The Hartree–Fock weight in triplet BeGe, from energy moments

BeGe has a bond of 2.17 Å, with z pointing from Be to Ge. Ĥ is the Coulomb Hamiltonian of 6 electrons (30 more are frozen) in 8 orbitals: 8σ² 9σ² 4π² of Hartree–Fock (ROHF) in cc-pVTZ, and the 4 virtual combinations closest to the ANO-RCC-MB space. Its rounded integrals define a finite-basis problem, not the continuum one. Energies are in mEh, with totals counted from E(ROHF) = −2089.944 Eh. The spin-averaged Fock levels are 8σ −586 (72% on Ge), 9σ −316 (56% on Ge), 4π −113 (77% on Ge), 10σ −0.1 (73% on Be), 5π 127 (77% on Be) and 11σ 365 (54% on Be). Percentages are uncertified weights of orbitals on atoms and, below, of vectors in excitations i → a of the ROHF determinant (only the largest are listed).

ψ is the lowest of 384 ³A₂ states (in C₂v), with energy E₀. Bound w = |⟨Φ|ψ⟩|², for the ROHF determinant Φ, from its Lanczos coefficients a_k (diagonal) and b_k, which encode its energy moments, and a sharp floor under the second level. Bounds are rounded outwards. Widths are taken from the printed bounds; other table entries, intermediate steps and diagnostics use unrounded values.

As exceptions, (V/D)², the share of the variance and the share of the slack come from the printed numbers.

The second ³A₂ level (79% 9σ → 10σ), rounded down, is β = 15. A verified Cholesky factorization of Ĥ − β plus a rank-one term proves that only ψ lies below it (this step needs the whole matrix, and is not timed below). So w is Φ's whole weight below 15. These are the heaviest excitations in ψ, each with the norm V and mean energy D of its part of ĤΦ, and the first-order weight (V/D)² (all uncertified):
excitation | coupling V | energy D | (V/D)² | weight in ψ
9σ² → 10σ² | 72 | 276 | 0.068 | 0.052
9σ → 10σ | 9 | 67 | 0.018 | 0.029
9σ 4π → 10σ 5π | 79 | 420 | 0.035 | 0.028
9σ² → 5π² | 62 | 481 | 0.017 | 0.011
8σ 9σ → 4π 5π | 59 | 599 | 0.0097 | 0.0079

Their V² make up 55% of the variance, b₁² = 184.59². With a₁ = 0, Cantelli's inequality gives w ≥ 15²/(15² + 184.59²) ≈ 0.0065. Next, a₂ = 703.41, so the Ritz values are 351.705 ∓ √(351.705² + 184.59²) = −45.50 and 748.91. As E₀ is below the first, averaging (Ĥ − 748.91)² in Φ gives w ≤ (184.59² + 748.91²)/794.41² ≈ 0.943 (Gauss). For the other side, the pivots of the Lanczos matrix minus β start from d₁ = −15, with d₂ = 703.41 − 15 + 184.59²/15 = 2960.0. Closing the chain with a* = β + b₂²/d₂ = 15 + 418.43²/2960.0 = 74.1 makes β an eigenvalue, with the levels −178.9, 15 and 941.5 (Gauss–Radau) and the lowest eigenvector (1, −0.9692, 1.6026). No spectrum with these moments has less weight below β (Chebyshev–Markov–Stieltjes), so w ≥ 1/(1 + 0.9692² + 1.6026²) ≈ 0.221.

Repeating this for 10 steps (0.6 ms to find a_k and b_k), the lowest levels also enclose E₀ (Lehmann, Ritz). The last column uses the uncertified w = 0.8417:
k | a_k | b_k | d_k | a* | E₀ ≥ | E₀ ≤ | w ≥ | w ≤ | width/(1 − w)
1 | 0 | 185 | −15 | −2257 | −2271.6 | 0 | 0.006 | 1 | 6.3
2 | 703 | 418 | 2960 | 74 | −179.0 | −45.4 | 0.221 | 0.943 | 4.6
3 | 1150 | 681 | 1076 | 447 | −96.6 | −55.5 | 0.481 | 0.908 | 2.7
4 | 1845 | 983 | 1398 | 706 | −74.8 | −58.6 | 0.661 | 0.891 | 1.5
5 | 1849 | 877 | 1143 | 688 | −67.4 | −60.3 | 0.757 | 0.879 | 0.77
6 | 1566 | 776 | 878 | 702 | −64.8 | −61.3 | 0.799 | 0.869 | 0.44
7 | 1467 | 658 | 766 | 580 | −63.7 | −62.0 | 0.821 | 0.860 | 0.25
8 | 1410 | 694 | 830 | 596 | −63.08 | −62.31 | 0.834 | 0.855 | 0.13
9 | 1255 | 752 | 659 | 873 | −62.91 | −62.48 | 0.838 | 0.852 | 0.088
10 | 1534 | 746 | 661 | 858 | −62.83 | −62.60 | 0.8407 | 0.8483 | 0.048

At k = 3, 84% of the slack is in the lower bound, whose spectrum puts 0.46 at 15. The true second level has 0.029, and the heaviest excited levels have 0.029 at 15 (79% 9σ → 10σ), 0.021 at 152 (34% 9σ 4π → 10σ 5π) and 0.019 at 318 (20% 9σ 4π → 10σ 5π), uncertified. Lowering β to −24 or −47 would leave w ≥ 0.149 or 0.004. Knowing E₀ = −62.80 would give Eckart's w ≥ 15/77.80 ≈ 0.192, and Gordon's w ≤ 1/(1 + (62.80/184.59)²) ≈ 0.897, and then [0.702, 0.871] at k = 2, [0.794, 0.861] at k = 3 and [0.820, 0.854] at k = 4.

Varying Be–Ge, with new orbitals each time:
Be–Ge | b₁ | a₂ | b₂ | β | w ≥ (Cantelli) | w at k = 2 | w later | heaviest excitation
1.90 Å | 186 | 797 | 461 | 18 | 0.009 | [0.224, 0.954] | [0.8366, 0.8398] at k = 12 | 4.4% 9σ → 10σ
2.17 Å | 185 | 703 | 418 | 15 | 0.006 | [0.221, 0.943] | [0.8413, 0.8455] at k = 11 | 5.2% 9σ² → 10σ²
2.50 Å | 171 | 593 | 349 | 20 | 0.013 | [0.287, 0.933] | [0.8384, 0.8417] at k = 11 | 5.2% 9σ² → 10σ²
2.90 Å | 159 | 514 | 275 | 34 | 0.043 | [0.445, 0.926] | [0.8610, 0.8639] at k = 10 | 3.9% 9σ² → 5π²
3.50 Å | 153 | 459 | 221 | 44 | 0.076 | [0.563, 0.916] | [0.8814, 0.8861] at k = 6 | 5.7% 9σ² → 5π²